Gap of a frustration-free condensate with 3 modes

N bosons with annihilators a, b, c have the Hamiltonian H/N, where H = B₁†B₁ + 2B₂†B₂ and
B₁ = 2ac − c²
B₂ = 2bc − c²
Bound the least nonzero level Δ as N → ∞.

All bounds are rounded outwards (lower ones down, upper ones up). The percentage width comes from the printed bounds.

H is a sum of positive terms hᵢⱼ, one for each pair of particles. On monomials in the creation operators it acts by differentiation, and is an integer matrix. Two particles: H = [[4,0,−4], [0,8,−8], [−2,−4,6]] on ac,bc,c²; and H = 0 on any other pair. So a pair term has norm at most 13.124.

Upper bounds. A condensate φ on which every B vanishes has zero energy. Move one boson to an eigenvector of the weighted sum of ∇B∇Bᵀ/|φ|². That state is an eigenstate of H/N up to an error of order 1/√N, so each nonzero eigenvalue x is at least Δ. A search for condensates with low x gave these examples. By amplitudes a:b:c,
1:0:0 has [[0,0,0], [0,0,0], [0,0,4]], x²(x − 4) = 0, so Δ ≤ 4.
0:1:0 has [[0,0,0], [0,0,0], [0,0,8]], x²(x − 8) = 0, so Δ ≤ 8.
6:1:0 has [[0,0,0], [0,0,0], [0,0,152]]/37, x²(37x − 152) = 0, so Δ ≤ 152/37.
1:1:2 has [[8,0,−4], [0,16,−8], [−4,−8,6]]/3, x(3x² − 30x + 64) = 0, so Δ ≤ (15 − √33)/3 ≤ 3.0852.

Lower bounds. H² sums products of pair terms that coincide (≥ 0), share one particle (T) or are disjoint (R ≥ 0). If T + tR ≥ κH for n particles and some fixed t, averaging over the n-subsets of N particles gives T + tR(n − 3)/(N − 3) ≥ κH(N − 2)/(n − 2). For large N the left side is at most H², so Δ ≥ κ/(n − 2). For n = 3, κ is the least generalized eigenvalue away from the zero mode. On the class of connected states on which H acts:
a²c,abc,ac²,b²c,bc²,c³: H = [[8,0,−4,0,0,0], [0,12,−8,0,−4,0], [−4,−4,14,0,0,−12], [0,0,0,16,−8,0], [0,−2,0,−8,22,−24], [0,0,−4,0,−8,18]], T = [[32,0,−48,0,0,48], [0,64,−96,0,−96,192], [−48,−48,168,0,80,−264], [0,0,0,128,−192,192], [0,−48,80,−192,480,−624], [16,32,−88,64,−208,336]], 15κ⁵ − 652κ⁴ + 8688κ³ − 43648κ² + 81408κ − 45056 = 0, κ = 0.9592
So Δ ≥ 0.959.

Lower bounds on Δ as n grows. Knabe's version uses only the n-particle gap ε and the pair term's norm, and the other columns are κ/(n − 2):
n | largest matrix | gap ε of H ≥ | Knabe (ε − 13.124)/(n − 2) | t = 0 | t = 1 | t = 100 | seconds
3 | 6 | 6.529 | none | 0.959 | 0.959 | 0.959 | 0.01
4 | 10 | 8.492 | none | 1.01 | 1.23 | 2.00 | 0.01
5 | 15 | 10.77 | none | 1.05 | 1.48 | 2.63 | 0.01
7 | 28 | 16.21 | 0.6172 | 1.10 | 1.94 | 3.028 | 0.02
10 | 55 | 25.68 | 1.5695 | 1.14 | 2.46 | 3.0774 | 0.03
15 | 120 | 41.57 | 2.18 | 1.18 | 2.79 | 3.0815 | 0.06
25 | 325 | 72.61 | 2.58 | 1.21 | 2.93 | 3.0831 | 0.5

So 3.0831 ≤ Δ ≤ 3.0852, a width of 0.068% of the upper bound. A worst state (uncertified) at n = 25, t = 100 has mean composition 19:17:64%, against 17:17:67% (100% in all before rounding) for the best condensate above.